Bottom of the lowest band, from local energies, in a rhombohedral lattice with space group R3̄m

A particle in the infinite continuum has H = −∇² + V, where

V = −0.2 C₁ − 0.1 C₂
C₁ = cos(x + z) + cos(y − z) + cos(x − y − z)
C₂ = cos(2x − z) + cos(2y + z) + cos(2x − 2y + z)

The coordinates are the phases bᵢ·r of the conventional cell's reciprocal basis, so ∇² = ∂x² + ∂x∂y + ∂y² + 0.75∂z², with energies in units of ħ²b₁²/2m. Reciprocal vectors G = (h, j, l) have integer entries with j + l − h divisible by 3, and |G|² = h² + hj + j² + 0.75l². Bound the least energy E₀, which is measured from V's mean.

Bounds are rounded outwards (lower ones down, upper ones up). Percentages come from the printed numbers.

Term by term, V ≥ v = −(0.2×3 + 0.1×3) = −0.9. To improve on E₀ ≥ −0.9, write H = (∇ + ∇S)†·(∇ + ∇S) + ε, with S real and periodic. Here ε = V + ∇²S − |∇S|² is the local energy of exp(−S). The first term is nonnegative and annihilates exp(−S), so min ε ≤ E₀ ≤ max ε (Barta).

Build S from C₁ and C₂. Each symmetrized wave C below has −∇²C = tC, so its coefficient in ∇Cᵢ·∇Cⱼ is that in CᵢCⱼ times (tᵢ + tⱼ − t)/2.

wave | t | size at most
C₁ | 1.75 | 3
C₂ | 4.75 | 3
C₃ = cos(2x − y) + cos(x − 2y) + cos(x + y) | 3 | 3
C₄ = cos(x − 2z) + cos(y + 2z) + cos(x − y + 2z) | 4 | 3
C₅ = cos(2x + 2z) + cos(2y − 2z) + cos(2x − 2y − 2z) | 7 | 3
C₆ = cos 3x + cos 3y + cos(3x − 3y) | 9 | 3
C₇ = cos(3x − 2y + 2z) + cos(3x − y − 2z) + cos(2x − 3y + 2z) + cos(2x + y − 2z) + cos(x − 3y − 2z) + cos(x + 2y + 2z) | 10 | 6
C₈ = cos(4x − 2y) + cos(2x − 4y) + cos(2x + 2y) | 12 | 3
C₉ = cos(4x − 2z) + cos(4y + 2z) + cos(4x − 4y + 2z) | 19 | 3

C₁² = 3/2 + C₃ + C₄ + (1/2) C₅, so |∇C₁|² = 21/8 + (1/4) C₃ − (1/4) C₄ − (7/8) C₅
C₁C₂ = C₃ + (1/2) C₄ + (1/2) C₆ + (1/2) C₇, so ∇C₁·∇C₂ = (7/4) C₃ + (5/8) C₄ − (5/8) C₆ − (7/8) C₇
C₂² = 3/2 + C₅ + C₈ + (1/2) C₉, so |∇C₂|² = 57/8 + (5/4) C₅ − (5/4) C₈ − (19/8) C₉

For S = s₁C₁ + s₂C₂, ε has mean −2.625 s₁² − 7.125 s₂², and its terms include C₁ times −0.2 − 1.75 s₁ and C₂ times −0.1 − 4.75 s₂.

The coefficients −4/35 and −2/95 would make ∇²S cancel V. Tuned for a term-by-term estimate, S = −0.11 C₁ − 0.021 C₂ gives
ε = −0.034904625 − 0.0075 C₁ − 0.00025 C₂ − 0.01111 C₃ + 0.0001375 C₄ + 0.01003625 C₅ + 0.0028875 C₆ + 0.0040425 C₇ + 0.00055125 C₈ + 0.001047375 C₉.
The waves add up to at most 0.12482 in size, so E₀ ≥ −0.1598.

Tuned for the true minimum, S = −0.1 C₁ − 0.024 C₂ gives
ε = −0.030354 − 0.025 C₁ + 0.014 C₂ − 0.0109 C₃ − 0.0005 C₄ + 0.00803 C₅ + 0.003 C₆ + 0.0042 C₇ + 0.00072 C₈ + 0.001368 C₉.
At (0, 0, π/2), ε ≈ −0.1038, and subdivision proves −0.1069 ≤ ε ≤ 0.068 everywhere.

Since min ε is concave in S, it can be maximized numerically, and then proved by subdivision. The listed waves join S in order of their terms' sizes in the last ε above. The shortfall is measured from the upper end of −0.0378362 ≤ E₀ ≤ −0.0378361, which Ritz's method and a Schur complement give in 689 fully symmetric functions (the ground state is positive, so it has that symmetry).

waves in S | rounded coefficients of C₁, C₂ | E₀ ≥ | relative shortfall | time
C₁ and C₂ | −0.100, −0.024 | −0.1066 | 182% | 59 ms
+ C₃, C₇ | −0.11, −0.021 | −0.0703 | 86% | 0.1 s
+ C₅, C₆, C₉ | −0.11, −0.021 | −0.0419 | 11% | 2.0 s
+ C₄, C₈ | −0.11, −0.021 | −0.0415 | 9.7% | 4.2 s
+ 9 more from the previous row's ε | −0.11, −0.021 | −0.03823 | 1.0% | 0.8 s
+ 18 more from the previous row's ε | −0.11, −0.021 | −0.037853 | 0.045% | 1.4 s

Add one wave to C₁ and C₂ and optimize again, for six of the seven others. C₃ with a rounded coefficient of −0.0053 gives E₀ ≥ −0.0712 (removing 51% of the shortfall), C₅ with 0.0025 gives −0.0701 (53%), C₆ with −0.0016 gives −0.0802 (38%), C₇ with 0.00083 gives −0.0706 (52%), C₈ with −0.0011 gives −0.0844 (32%) and C₉ with 0.00046 gives −0.0904 (24%).

Second-order perturbation theory gives −0.2²×(3/2)/1.75 − 0.1²×(3/2)/4.75 ≈ −0.03744, which is provably too high, by about 1.0% of |E₀|.